A three-state model of the electron repulsion of phosphonium, bounded by hand

Phosphonium, PH₄⁺, is a regular tetrahedron with twofold axes x, y and z. It has P–H = 1.41 Å. Take the Coulomb Hamiltonian Ĥ of 8 electrons (10 more are frozen) in 8 orbitals: 3a₁² 2t₂⁶ of Hartree–Fock (RHF) in cc-pVDZ, and the 4 virtual combinations closest to the STO-3G space. A is the electron repulsion, Σ1/r_ij over pairs of the 8 active electrons (in Eh).

Keep only the RHF determinant Φ and the normalized parts 2t₂² → 3t₂² of ĤΦ and 2t₂ → 3t₂ of AΦ. In that order, rounding defines a finite model. With rows separated by semicolons, the energy above Φ's, in 0.01 Eh, is
H = [0, 19, 0; 19, 138, 4; 0, 4, 80],
and A = 9.9797 + 0.01B, with
B = [0, 19, 71; 19, 34, 61; 71, 61, 27].
Enclose ⟨B⟩ in the lowest eigenvector ψ of H, whose eigenvalue is E₀. Bounds are rounded outwards.

The bounds on s² and 2sΔ, and the second proof's energy U, are rounded up before they are used. Widths and the percentage come from the printed numbers.

Without its first row and column, H has Gershgorin discs that start at 138 − 4 = 134 and 80 − 4 = 76. By interlacing, its second eigenvalue is at least β = 76. The discs of B give −105 ≤ B ≤ 159. A trial vector with mean energy U and variance σ² is within an angle of ψ whose sine s obeys s² ≤ σ²/(σ² + (β − U)²). If B has mean b and variance Δ² in it, splitting ψ along and across it gives b − 2sΔ − s²(b + 105) ≤ ⟨B⟩ ≤ b + 2sΔ + s²(159 − b).

Φ itself has U = b = 0, σ² = 19² = 361 and Δ² = 19² + 71² = 5402. So s² ≤ 361/(361 + 76²) ≈ 0.0589, 2sΔ ≤ 35.7, and ⟨B⟩ lies in [−42, 46].

First-order perturbation theory gives (1, −19/138, 0/80), and 20 times that rounds to v = (20, −3, 0). Then v·v = 409, Hv = (−57, −34, −12) and Bv = (−57, 278, 1237), so U = −1038/409 ≈ −2.53790, σ² = 4549/409 − U² ≈ 4.6813, b = −1974/409 ≈ −4.826 and Δ² = 1610702/409 − b² ≈ 3915. So s² ≤ 4.6813/(4.6813 + 78.538²) ≈ 0.000759, 2sΔ ≤ 3.45, and ⟨B⟩ lies in [−8.4, −1.2].

Correcting each entry but the first by its residual over H_ii − U gives (20, −3 + 41.6/140.5, 12/82.5), and 5 times that rounds to v = (100, −14, 1). Then v·v = 10197, Hv = (−266, −28, 24) and Bv = (−195, 1485, 6273), so U = −26184/10197 ≈ −2.567814, σ² = 72116/10197 − U² ≈ 0.47861, b = −34017/10197 ≈ −3.336 and Δ² = 41593779/10197 − b² ≈ 4068. So s² ≤ 0.47861/(0.47861 + 78.568²) ≈ 7.76×10⁻⁵, 2sΔ ≤ 1.13, and ⟨B⟩ lies in [−4.5, −2.1].

Correcting each entry but the first by its residual over H_ii − U gives (100, −14 + 63.9/140.6, 1 − 26.6/82.6), and 5 times that rounds to v = (500, −68, 3). Then v·v = 254633, Hv = (−1292, 128, −32) and Bv = (−1079, 7371, 31433), so U = −654800/254633 ≈ −2.5715441, σ² = 1686672/254633 − U² ≈ 0.011094, b = −946429/254633 ≈ −3.717 and Δ² = 1043529371/254633 − b² ≈ 4084. So s² ≤ 0.011094/(0.011094 + 78.572²) ≈ 1.80×10⁻⁶, 2sΔ ≤ 0.172, and ⟨B⟩ lies in [−3.89, −3.54].

A second proof needs no gap. If H + λB − L is positive, its mean in ψ gives λ⟨B⟩ ≥ L − E₀ ≥ L − U, with U = −2.57154 from the last v. Each L is just under the lowest eigenvalue of H + λB, found numerically, at the best of 12 round λ of each sign. For λ = 0.002 and L = −2.57909 that matrix is [2.57909, 19.038, 0.142; 19.038, 140.64709, 4.122; 0.142, 4.122, 82.63309]. Eliminating from the last row up, exactly but shown rounded, leaves [2.578846, 19.030917; 19.030917, 140.441472], and finally 2.578846 − 19.030917²/140.441472 ≈ 8×10⁻⁶. All pivots are positive, so ⟨B⟩ ≥ (−2.57909 + 2.57154)/0.002 = −3.775.

For λ = −0.002 and L = −2.56457 that matrix is [2.56457, 18.962, −0.142; 18.962, 140.49657, 3.878; −0.142, 3.878, 82.51057]. Eliminating from the last row up, exactly but shown rounded, leaves [2.564326, 18.968674; 18.968674, 140.314304], and finally 2.564326 − 18.968674²/140.314304 ≈ 7×10⁻⁶. All pivots are positive, so ⟨B⟩ ≤ (−2.56457 + 2.57154)/(−0.002) = −3.485.

The second proof's interval is 1.2 times narrower than the first proof's best. Together they put ⟨B⟩ in [−3.775, −3.54], and this model's ⟨A⟩ in [9.94195, 9.9443] Eh. Diagonalization (uncertified) gives E₀ = −2.57163, a second eigenvalue of 79.7 against β = 76, and ⟨B⟩ = −3.630, of whose size the width is 6.5%. With all ¹A states of these orbitals, ⟨A⟩ would be 9.860; the bounds cover neither the truncation nor the rounding.